Sums of squares for the gap of a qutrit chain with a matrix-product ground state

On an infinite chain with the states |0⟩, |1⟩, |2⟩, Ω has amplitudes ⋯A(s₁)A(s₂)⋯, where
A(0) = [[2,1], [2,0]]
A(1) = [[0,0], [2,0]]
A(2) = [[0,1], [0,2]]
In H = Σhᵢ, each h projects 2 adjacent sites on the kernel of their density matrix in Ω. Bound the bulk gap Δ.

All bounds are rounded outwards (lower ones down, upper ones up). The percentage width comes from the printed bounds, as does the percentage after “at least”, which is rounded down.

The entries of A(s₁)A(s₂) give the 2-site states that occur in Ω:
(1,1): 6|00⟩ + 2|01⟩ + 2|20⟩ + 2|21⟩
(1,2): 2|00⟩ + 4|02⟩ + 2|22⟩
(2,1): 4|00⟩ + 4|10⟩ + 4|20⟩ + 4|21⟩
(2,2): 2|00⟩ + 2|02⟩ + 2|10⟩ + 2|12⟩ + 4|22⟩
They span 4 of 9 dimensions. Products of length 2 span all 2×2 matrices and 3 sites have exactly 4 zero-energy states. So on any longer stretch those differ only by their end indices, and Ω is the infinite chain's only one. The range of h, split into the parts P that it does not mix, is the orthogonal complement, spanned by these orthogonal vectors (squared norms in brackets):
P₁: φ₁ = |11⟩ (1)
P₂: φ₂ = |20⟩ − |21⟩ (2); φ₃ = |00⟩ − |01⟩ + |10⟩ − |20⟩ − |21⟩ − |22⟩ (6); φ₄ = |00⟩ − 5|01⟩ − |02⟩ − 3|10⟩ + |12⟩ + |20⟩ + |21⟩ + |22⟩ (40); φ₅ = |00⟩ − |01⟩ − 3|02⟩ + |10⟩ − 9|12⟩ − |20⟩ − |21⟩ + 5|22⟩ (120)

The transfer map E(X) = ΣA(s)XA(s)ᵀ is [[4,2,2,2], [4,0,2,2], [4,2,0,2], [8,0,0,4]] on X₁₁,X₁₂,X₂₁,X₂₂. From (x + 2)x²(x − 10) = 0 its top eigenvalue is λ = 10, with left eigenvector L = [[4,1], [1,2]] and right R = [[6,5], [5,8]]. The next in modulus is −2, so the correlation length is 0.621.

Upper bound. Superpose, with phases zˣ = e^(ikx), the states in which site x has B in place of A, where B(0) = 3e₁₂ + 3e₂₂, B(1) = 2e₂₂, B(2) = −e₂₁ in matrix units eᵢⱼ. A term of H feels only the copies with B under it, and each φ contributes:
φ | N = ⟨φ|BA + zAB⟩ | tr(N†LNR)/‖φ‖²
φ₁ | 4e₂₁ | 192
φ₂ | ze₁₂ − 2e₂₁ + (−1+2z)e₂₂ | 116 − 90 cos k
φ₃ | ze₁₁ + 2ze₁₂ + (6+2z)e₂₁ + (2+2z)e₂₂ | 218 + (506/3) cos k
φ₄ | −24e₁₁ + (−6+4z)e₁₂ + (−38−2z)e₂₁ + (−4−2z)e₂₂ | 7053/5 − (253/5) cos k
φ₅ | −2ze₁₁ + (−18+2z)e₁₂ + (6−10z)e₂₁ + (−58+2z)e₂₂ | 619 + (791/15) cos k
The sum 12778/5 + (404/5) cos k, over λ²tr(LR) = 5000, is the energy per site: 0.4950 at k = π. Less their component 3/4 along Ω, copies 0,1,2,3 sites apart overlap by 0.742, −311/2000, 0.0208, −0.00464, and the Fourier sum of all overlaps is the squared norm per site, 1.106. So Δ ≤ 0.448. The single mode Σₓe^(ikx)(Oₓ − ⟨O⟩)Ω with O = |0⟩⟨2| and k = π gives 0.569. Optimizing B on 1, 2, 3, 4, 5 sites (8, 24, 72, 216, 648 parameters, 2 s) gives Δ ≤ 0.4410, 0.43404, 0.433935, 0.433933, 0.433933 at k = π.

A short certificate, checked exactly, is M = 0.7{h₁,h₂} + 0.3{h₂,h₃} + {h₁,h₃} + ΣᵢΣ_P aᵢ(P) Pᵢ ≥ 0, where h = ΣP:
P | a₁, a₂, a₃ | 1 − Σa
P₁ | 0.2, 0.3, 0.28 | 0.22
P₂ | 0.25, 0.4, 0.13 | 0.22
The anticommutators have total weight 1 at each distance up to 2, as in H², and farther terms commute and have products ≥ 0. So the translates of M add up to at most H² − 0.22H, and Δ ≥ 0.22.

Lower bounds. Let εₘ be the least nonzero level of m consecutive terms with open ends. Terms more than 1 apart commute, so their products are ≥ 0, and ‖h‖ ≤ 1. Squaring the block and adding its translates, as Knabe did, then gives Δ ≥ (mεₘ − 1)/(m − 1). Gosset and Mozgunov's weights j(m + 1 − j) on the terms give (25/21)(ε₄ − 1/5) at m = 4. More flexibly, a semidefinite program makes Σᵢⱼhᵢhⱼ/(m − |i − j|) − γΣhᵢ/m + Y⊗1 − 1⊗Y ≥ 0 on the block, where Y acts on the excited states of m − 1 terms, within each class of strings that they connect. Over all translates Y cancels and only distant products are missing, so H² ≥ γH and Δ ≥ γ.
m | largest matrix | εₘ ≥ | Knabe | Gosset–Mozgunov | unknowns in Y | γ | seconds
2 | 26 | 0.3403 | none | none | 11 | fails (≈ −0.015) | 0.02
3 | 80 | 0.3483 | 0.0224 | 0.0670 | 254 | 0.43305 | 0.1
4 | 242 | 0.3477 | 0.130 | 0.175 | 2927 | 0.433874 | 10

What mattered at m = 3. Each version of that inequality is limited by a worst block state (uncertified), whose products at distance 0, 1, … add up to about the best γ, in units of its energy. With Y = 0 it has 3, 50, 47% of its energy on successive terms, whereas Y forces equal shares.
version | % of its energy in the leading parts of h | products by distance | γ
Y = 0 | P₂: 93, P₁: 7 | 1.0000, −0.9784, 0.0035 | 0.0251
no products beyond distance 1 | P₂: 90, P₁: 10 | 1.000, −0.609 | 0.391
full | P₂: 89, P₁: 11 | 1.000, −0.585, 0.018 | 0.43305
The best trial state puts 11, 89% of its energy in P₁, P₂.

So 0.433874 ≤ Δ ≤ 0.433933, a width of 0.014% of the upper bound. The level ε₄ ≤ 0.3478, with <1, 4, 50, 46% of its energy on successive terms, lies at least 19% below Δ: the ends put it inside the bulk gap. A ring of 9 sites has gap 0.446 (uncertified), but these bounds are for the infinite chain.